Certified bond orders and charges of the trivinylmethyl anion in the Pariser–Parr–Pople model

The neutral parent is C₇H₉, with the SMILES [CH2]C=C(C=C)C=C. Its seven carbons, numbered in that order, have one π orbital each, and the six bonds are 1–2–3–4–5, 6–7 and 3–6. The Hamiltonian is H = −t Σ hᵢⱼ + U Σ nᵢ↑nᵢ↓ + Σ Vᵢⱼ(nᵢ − 1)(nⱼ − 1), where hᵢⱼ = Σσ (c†ᵢσ cⱼσ + h.c.) hops along a bond. Here t = 2.4 eV and U = 8 eV. The geometry is idealized as flat, with bonds of 1.4 Å and 120° angles; 1–2–3–4, 6–3–4–5 and 2–3–6–7 are trans. The last sum has each pair of atoms once. At r Å apart, Vᵢⱼ is the screened form U/(2√(1 + 0.6117r²)) rounded to 0.01 eV, which at the shortest distances gives 2.70 eV at 1.40 Å, 1.87 eV at 2.42 Å and 1.66 eV at 2.80 Å.

Consider the lowest state of this finite lattice model with eight π electrons and total spin S = Sᶻ = 0, or the equal mixture if there are several. We bound its expectation values of nine local operators X, such as h₁₂, n₃, n₂↑n₂↓ and S₁·S₂. A bond's order is ⟨hᵢⱼ⟩/2.

Bounds are rounded outwards (lower ones down, upper ones up). Ratios and percentages come from the printed numbers.

The Hückel levels are ±4.800, ±2.400 (twice) and 0 eV, so eight free electrons close a shell below a gap of 2.400 eV. A Lanczos vector of spin 0 over 1225 determinants shows that the lowest singlet has ⟨H⟩ ≤ −5.9456 eV, against −4.3907 eV for the best determinant found, a correlation energy of 1.5549 eV. So that singlet's ⟨X⟩ lies between the least and greatest values over all moments that obey its ceiling on ⟨H⟩, make ⟨A†B⟩ a positive semidefinite matrix, and have ⟨A†Z⟩ = 0 for Z = Σnᵢ − 8 and the total Sᶻ and S⁺. They are also invariant under spin rotations and the three permutations of the atoms that preserve H. A and B run over 1, cᵢσ, nᵢ, nᵢ↑nᵢ↓, cᵢ↑cᵢ↓ and the spins Sᵢ and the families below, together with adjoints, spin-rotated images and i ↔ j.

level | added | moments | ⟨H⟩ ≥ | room under the ceiling | room/correlation energy | seconds for all X
1 | nᵢ↓cᵢ↑ on the 7 atoms | 76 | −7.2832 | 1.3376 | 86% | 1.5
2 | c†c and cc on all 21 pairs (the D, Q and G conditions); Sᶻᵢcⱼ↑ + S⁻ᵢcⱼ↓ on the 6 bonds | 324 | −6.0813 | 0.1357 | 8.7% | 16
3 | nᵢcⱼ↑ on the 6 bonds; c†ⱼ↓cᵢ↑cᵢ↓ on the 6 bonds; Sᶻᵢcₖ↑ + S⁻ᵢcₖ↓ on the 6 pairs i, k two bonds apart; the spin-½ parts of c†cc, one factor per atom, on the 6 connected triples | 903 | −5.9577 | 0.0121 | 0.78% | 140
4 | stationarity conditions, ⟨[H, A†B]⟩ = 0, true of any eigenstate, for A and B of the form cᵢ↑ or nᵢ↓cᵢ↑ | 924 | −5.9577 | 0.0121 | 0.78% | 130

Each end of each interval on ⟨X⟩ has its own verified certificate.

X | free electrons | level 1 | level 2 | level 3 | level 4 | symmetry-averaged trial state
h₁₂ | 1.667 | [0.99, 1.78] | [1.34, 1.62] | [1.483, 1.559] | [1.491, 1.552] | 1.527
h₂₃ | 1.000 | [0.57, 1.16] | [0.856, 1.041] | [0.920, 0.978] | [0.931, 0.965] | 0.948
h₁₂ − h₂₃ | 0.667 | [−0.13, 1.10] | [0.33, 0.74] | [0.514, 0.631] | [0.537, 0.609] | 0.579
n₂ | 1.000 | [0.84, 1.38] | [0.979, 1.155] | [1.0326, 1.0854] | [1.0499, 1.0687] | 1.0583
n₃ | 1.250 | [0.65, 1.63] | [1.06, 1.40] | [1.197, 1.297] | [1.228, 1.267] | 1.250
n₂↑n₂↓ | 0.250 | [0.08, 0.43] | [0.154, 0.266] | [0.1913, 0.2254] | [0.1982, 0.2184] | 0.2081
n₃↑n₃↓ | 0.391 | [0.00, 0.65] | [0.21, 0.46] | [0.311, 0.385] | [0.327, 0.370] | 0.351
S₁·S₂ | −0.260 | [−0.60, 0.62] | [−0.427, −0.317] | [−0.3952, −0.3619] | [−0.3926, −0.3647] | −0.3799
S₂·S₃ | −0.094 | [−0.63, 0.43] | [−0.178, −0.079] | [−0.1276, −0.1001] | [−0.1263, −0.1011] | −0.1120

Level 2 proves that bond 1–2 has a higher order than 2–3, that the interaction lowers ⟨S₁·S₂⟩ and that atom 3 has a negative π charge. Level 3 proves that the interaction lowers ⟨n₂↑n₂↓⟩ and that atom 2 has a negative π charge. Subtracting level 4's intervals of h₁₂ and h₂₃ would give [0.526, 0.621], 1.32 times as wide as bounding the difference itself. Stationarity narrows the intervals by 8% for S₂·S₃ up to 64% for n₂.

A worse trial state raises the ceiling. At level 3 the interval for h₂₃ then grows like this:

ceiling raised by | room | interval | width/√room
0 | 0.0121 | [0.920, 0.978] | 0.53
0.01 | 0.0221 | [0.909, 0.987] | 0.52
0.04 | 0.0521 | [0.887, 1.006] | 0.52
0.2 | 0.2121 | [0.819, 1.055] | 0.51

From the first row to the third, the width goes as the room to the power 0.49, near the ½ expected if the least energy at fixed ⟨X⟩ is quadratic in ⟨X⟩.